Weighted Anderson clusters for the spin-½ Heisenberg J₁–J₄ chain

Each site n ∈ ℤ has a spin Sₙ of length ½ (ħ = 1), and

H = Σₙ [−Sₙ·Sₙ₊₁ + 0.75 Sₙ·Sₙ₊₄].

Bound the ground-state energy per site, e, by sharing each coupling among its copies in a finite cluster, equally and then optimally.

Gaps come from the printed, rounded bounds.

If the translates of K add up to H, then e is at least K's lowest level. All bounds are verified and rounded outwards. On S₁…S₅, equal shares give

K = −(1/4) (S₁·S₂ + S₂·S₃ + S₃·S₄ + S₄·S₅) + (3/4) S₁·S₅.

For total spin 3/2, with S₁ + S₂, S₁ + S₂ + S₃ and S₁ + S₂ + S₃ + S₄ of lengths (0, ½, 1), (1, ½, 1), (1, 3/2, 1) or (1, 3/2, 2), the matrix is [[1/16, −√3/8, −√6/32, −3√10/32], [−√3/8, 7/48, −11√2/96, −√30/32], [−√6/32, −11√2/96, 1/6, −√15/16], [−3√10/32, −√30/32, −√15/16, −3/8]]. The sectors of K begin at −0.609 for total spin ½ (5 multiplets), −(4 + √53)/16 ≈ −0.70501 for 3/2 (4) and −0.0625 for 5/2 (1). So e ≥ −0.706.

The lowest multiplet has ⟨S₁·S₂⟩ = 0.07, ⟨S₂·S₃⟩ = 0.25, ⟨S₃·S₄⟩ = 0.25 and ⟨S₄·S₅⟩ = 0.07. To first order, moving part of a negative coupling to a copy with a lower mean raises the level. Optimizing and rounding gives

K = −0.4 S₁·S₂ − 0.1 S₂·S₃ − 0.1 S₃·S₄ − 0.4 S₄·S₅ + 0.75 S₁·S₅.

For total spin 3/2, with S₁ + S₂, S₁ + S₂ + S₃ and S₁ + S₂ + S₃ + S₄ of lengths (0, ½, 1), (1, ½, 1), (1, 3/2, 1) or (1, 3/2, 2), the matrix is [[7/40, −7√3/80, −√6/32, −3√10/32], [−7√3/80, −1/60, −31√2/480, −√30/32], [−√6/32, −31√2/480, 59/480, −13√15/160], [−3√10/32, −√30/32, −13√15/160, −9/32]]. The sectors of K begin at −0.659 for total spin ½, −(17 + 16√5)/80 ≈ −0.660 for 3/2 and −0.0625 for 5/2. So e ≥ −0.660.

Matrix-product states of bond dimension χ give e ≤ −0.364 (χ = 2), −0.384 (χ = 4), −0.418 (χ = 8), −0.443 (χ = 16), −0.454 (χ = 32) and −0.457 (χ = 48). The table has each cluster's lower bound with equal shares, that level's total spin, and the bound with optimized shares. A gap is the distance to −0.457 as a fraction of |e| ≈ 0.457.

cluster | states | equal shares | total spin | gap | optimized | gap | time
S₁…S₅ | 32 | −0.706 | 3/2 | 54% | −0.660 | 44% | 0.01 s
S₁…S₆ | 64 | −0.666 | 1 | 46% | −0.650 | 42% | 0.01 s
S₁…S₇ | 128 | −0.647 | ½ | 42% | −0.646 | 41% | 0.02 s
S₁…S₈ | 256 | −0.650 | 0 | 42% | −0.646 | 41% | 0.1 s
S₁…S₉ | 512 | −0.583 | ½ | 28% | −0.530 | 16% | 0.1 s
S₁…S₁₀ | 1024 | −0.550 | 1 | 20% | −0.515 | 13% | 0.4 s
S₁…S₁₁ | 2048 | −0.527 | 3/2 | 15% | −0.505 | 11% | 0.5 s
S₁…S₁₂ | 4096 | −0.507 | 2 | 11% | −0.500 | 9.4% | 0.8 s
S₁…S₁₃ | 8192 | −0.509 | 3/2 | 11% | −0.494 | 8.1% | 2 s
S₁…S₁₄ | 16384 | −0.509 | 1 | 11% | −0.493 | 7.9% | 7 s

So −0.493 ≤ e ≤ −0.457. The lower bound comes from the row S₁…S₁₄, by a separate certificate that is not printed. On S₁…S₁₁ optimizing gains 0.022. With the rest kept equal, reweighting Sₙ·Sₙ₊₁ alone recovers 66% of the unrounded gain; Sₙ·Sₙ₊₄ alone, 79% (separate gains need not add up).

On S₁…S₁₄, the rounded shares below, listed from left to right, prove e ≥ −0.494. This cluster's −0.493 in the table above uses the shares before rounding. At the optimum, some state of the lowest level gives all copies of a term one mean. The means are uncertified.

term | copies' means at equal shares | new shares | common mean at the optimum | trial state
Sₙ·Sₙ₊₁ | 0.17, 0.16, 0.17, 0.13, 0.16, 0.15, 0.16, 0.15, 0.16, 0.13, 0.17, 0.16, 0.17 | 0, −0.01, −0.02, −0.07, −0.14, −0.17, −0.18, −0.17, −0.14, −0.07, −0.02, −0.01, 0 | 0.162 | 0.166
Sₙ·Sₙ₊₄ | −0.59, −0.56, −0.46, −0.45, −0.28, −0.28, −0.45, −0.46, −0.56, −0.59 | 0.05, 0.06, 0.08, 0.07, 0.12, 0.11, 0.07, 0.08, 0.06, 0.05 | −0.441 | −0.387

Periodic rings have the uncertified energies per site −0.4363 for 14 sites (above [−0.493, −0.457]), −0.4589 for 15 (inside) and −0.4881 for 16 (inside).

With coupling J on Sₙ·Sₙ₊₄, the cluster S₁…S₅ has these rounded best shares. The upper bounds use χ ≤ 16.

J | equal-share bound | shares of Sₙ·Sₙ₊₁ | e ≥ | e ≤
0.375 | −0.436 | −0.39, −0.11, −0.11, −0.39 | −0.412 | −0.310
1.125 | −0.982 | −0.4, −0.1, −0.1, −0.4 | −0.927 | −0.584
1.5 | −1.260 | −0.42, −0.08, −0.08, −0.42 | −1.194 | −0.728
2.25 | −1.820 | −0.45, −0.05, −0.05, −0.45 | −1.743 | −1.020